A band-filling lower bound for the infinite-U Hubbard model on the square lattice of staggered dimers at n = 1/4

Spin-½ electrons move on an infinite two-dimensional lattice with sites A and B in each cell, and the operators c are projected so that no site is doubly occupied. Each cell's bonds, with the far end's cell offset in brackets, are of three types:
  α (dimers): A–B, with t = 1
  β (between dimers): B–A(1,0), B–A(0,1), with t = 0.7
  γ (between dimers): B–A(1,1), with t = 0.7
Each site has four bonds.

  H = −Σ_bonds t T_ij,

with T_ij = Σ_σ (c†_iσ c_jσ + h.c.) and n_i = n_i↑ + n_i↓. There are n = 1/4 electrons per site, or 1/2 per cell, and e is the ground-state energy per site. How well does Pauli's principle for the projected operators bound e?

Bounds are rounded outwards (lower ones down, upper ones up), and a tiny safety margin can shift even round values. Gaps come from the printed numbers.

All sites are equivalent, so a ground state averaged over lattice symmetries and spin rotations has ⟨n_iσ⟩ = 1/8. The projected operators obey {c_iσ, c†_jσ} = δ_ij (1 − n_i,−σ), so a level ε of the hopping matrix holds at most 7/8 of an electron of each spin. For any μ,
  e ≥ 0.25μ + 2 avg f(ε), with f = min(0, τ) and τ = (7/8)(ε − μ),
where avg is the mean over the levels.

At wave vector k the levels solve ε² − 2.47 − 2.38 cos k₁ − 2.38 cos k₂ − 1.4 cos(k₁ + k₂) − 0.98 cos(k₁ − k₂) = 0. Let w sum the products of t over the walks of j steps from A to each site. By j:
    1: 1 on B; 0.7 on B(−1,−1), B(−1,0), B(0,−1). Σw² = 2.47.
    2: 2.47 on A; 1.19 on A(−1,0), A(0,−1), A(0,1), A(1,0); 0.7 on A(−1,−1), A(1,1); 0.49 on A(−1,1), A(1,−1). Σw² = 13.2255.
    3: 4.626 on B; 4.095 on B(−1,−1), B(−1,0), B(0,−1); 1.68 on B(0,1), B(1,0); 1.323 on B(−2,−1), B(−1,−2), B(−1,1), B(1,−1); 1.176 on B(−2,0), B(0,−2); 0.7 on B(1,1); 0.49 on B(−2,−2); 0.343 on B(−2,1), B(1,−2). Σw² = 88.084417.
    4: 13.2255 on A; 8.7108 on 4 sites; 6.2902 on A(−1,−1), A(1,1); 5.2528 on A(−1,1), A(1,−1); 2.1021 on 4 sites; 1.666 on 4 sites; 1.1662 on 4 sites; 0.49 on A(−2,−2), A(2,2); 0.2401 on A(−2,2), A(2,−2). Σw² ≈ 647.56.
The moment M_j = avg ε^j is (−1)^j w at the start, and M_2j = Σw². So M_2 = 2.47, M_4 = 13.2255, M_6 = 88.084417 and M_8 ≈ 647.56, and odd ones vanish. Numbers marked ≈ are rounded from exact fractions, which the later steps use.

A site's |t| add up to 3.1, so x = ε/3.1 lies in [−1, 1], and any polynomial p(x) ≤ f there gives a bound. It suffices that p ≤ 0 and p ≤ τ, which exact root isolation confirms. The mean of x^j is M_j/3.1^j, shown rounded where it is long.
  μ = −3.1: τ = 0.875ε + 2.7125, p = −0.001, and −0.775 + 2(−0.001) gives e ≥ −0.7770.
  μ = −1.9: τ = 0.875ε + 1.6625, p = −0.547x⁴ + 0.589x³ − 0.054x² − 0.056x − 0.006, and −0.475 + 2(−0.006 − 0.054 × 247/961 − 0.547 × 0.14321) gives e ≥ −0.6715.
  μ = −2.1: τ = 0.875ε + 1.8375, p = −0.32x⁶ + 0.609x⁵ − 0.28x⁴ − 0.059x³ + 0.047x² + 0.001x − 0.002, and −0.525 + 2(−0.002 + 0.047 × 247/961 − 0.28 × 0.14321 − 0.32 × 0.099250) gives e ≥ −0.6486.
For the last, with each entry rounded from its exact value:
ε | τ | f | p
−3.1 | −0.875 | −0.875 | −1.106
−2.325 | −0.197 | −0.197 | −0.241
−1.55 | 0.481 | 0 | −0.025
−0.775 | 1.159 | 0 | −0.0002
0 | 1.838 | 0 | −0.002
0.775 | 2.516 | 0 | −0.0003
1.55 | 3.194 | 0 | −0.001
2.325 | 3.872 | 0 | −0.001
3.1 | 4.550 | 0 | −0.004

Upper bounds come from trial states. Uncorrelated sites, filled at random, have energy 0. A Fermi sea with one fixed spin direction on each site (a net spin of 0.12 per site) gives e ≤ −0.5130. Separate strips holding 7/8 of the bonds, in matrix-product states of bond dimension 120, give e ≤ −0.5207. A gap is the distance from a lower bound to −0.5207, relative to the energy 0.5207 gained over the uncorrelated sites.

Higher degrees use longer walks:
highest degree allowed | μ | lower bound | gap | seconds
2 | −3.1 | −0.7770 | 49% | 0.2
4 | −1.9 | −0.6715 | 29% | 0.1
6 | −2.1 | −0.6486 | 25% | 0.1
8 | −1.93 | −0.6363 | 22% | 0.2
12 | −1.93 | −0.6266 | 20% | 0.2
16 | −1.93 | −0.6229 | 20% | 0.3
24 | −1.88 | −0.6196 | 19% | 0.5

Without the projection, the degree-24 bound on the free band is −0.6379, a gap of 23%.

Anderson's bound instead spreads one cell of H − μN over equivalent terms of an operator h on the sites A00 B00 A01 B01 A10 A11, numbered from 1, and takes its lowest level over all particle numbers. Sites are named by position, so B10 is site B of cell (1,0). The best weights, at μ = −1.97, round to
  h = −0.63 T_12 − 0.37 T_34 − 0.65 T_23 − 0.48 T_25 − 0.27 T_46 − 0.7 T_26 + 0.35 n_1 + 1.72 n_2 + 0.64 n_3 + 0.41 n_4 + 0.24 n_5 + 0.58 n_6.
With 0, 1, 2, … electrons the lowest levels are about 0.00, −0.394, −0.395, −0.07, 0.45, 1.43, 3.94. The proved minimum gives e ≥ [−0.3949 − 1.97 × 0.5]/2 ≥ −0.6900. A separate certificate, not shown, has less rounded coefficients, and its own minimum over all particle numbers gives −0.6897.
Below, n varies, and new upper bounds are from mean-field states.
n | no projection | degree 24 | cluster | upper bound
1/8 | −0.3529 | −0.3506 | −0.3876 | −0.3172
1/4 | −0.6379 | −0.6196 | −0.6897 | −0.5207
1/2 | −1.0326 | −0.8905 | −0.8994 | −0.6571
3/4 | −1.2404 | −0.7909 | −0.6651 | −0.5130
7/8 | −1.2953 | −0.5417 | −0.3876 | −0.3172
The cluster beats the degree-24 bound at n = 3/4 and 7/8.

Result: −0.6196 ≤ e ≤ −0.5207, a gap of 19%. The lower bound comes from band filling at degree 24, by a separate certificate that is not shown. The best mean-field energy found, −0.5130, is too high by 0.0077 to 0.1066.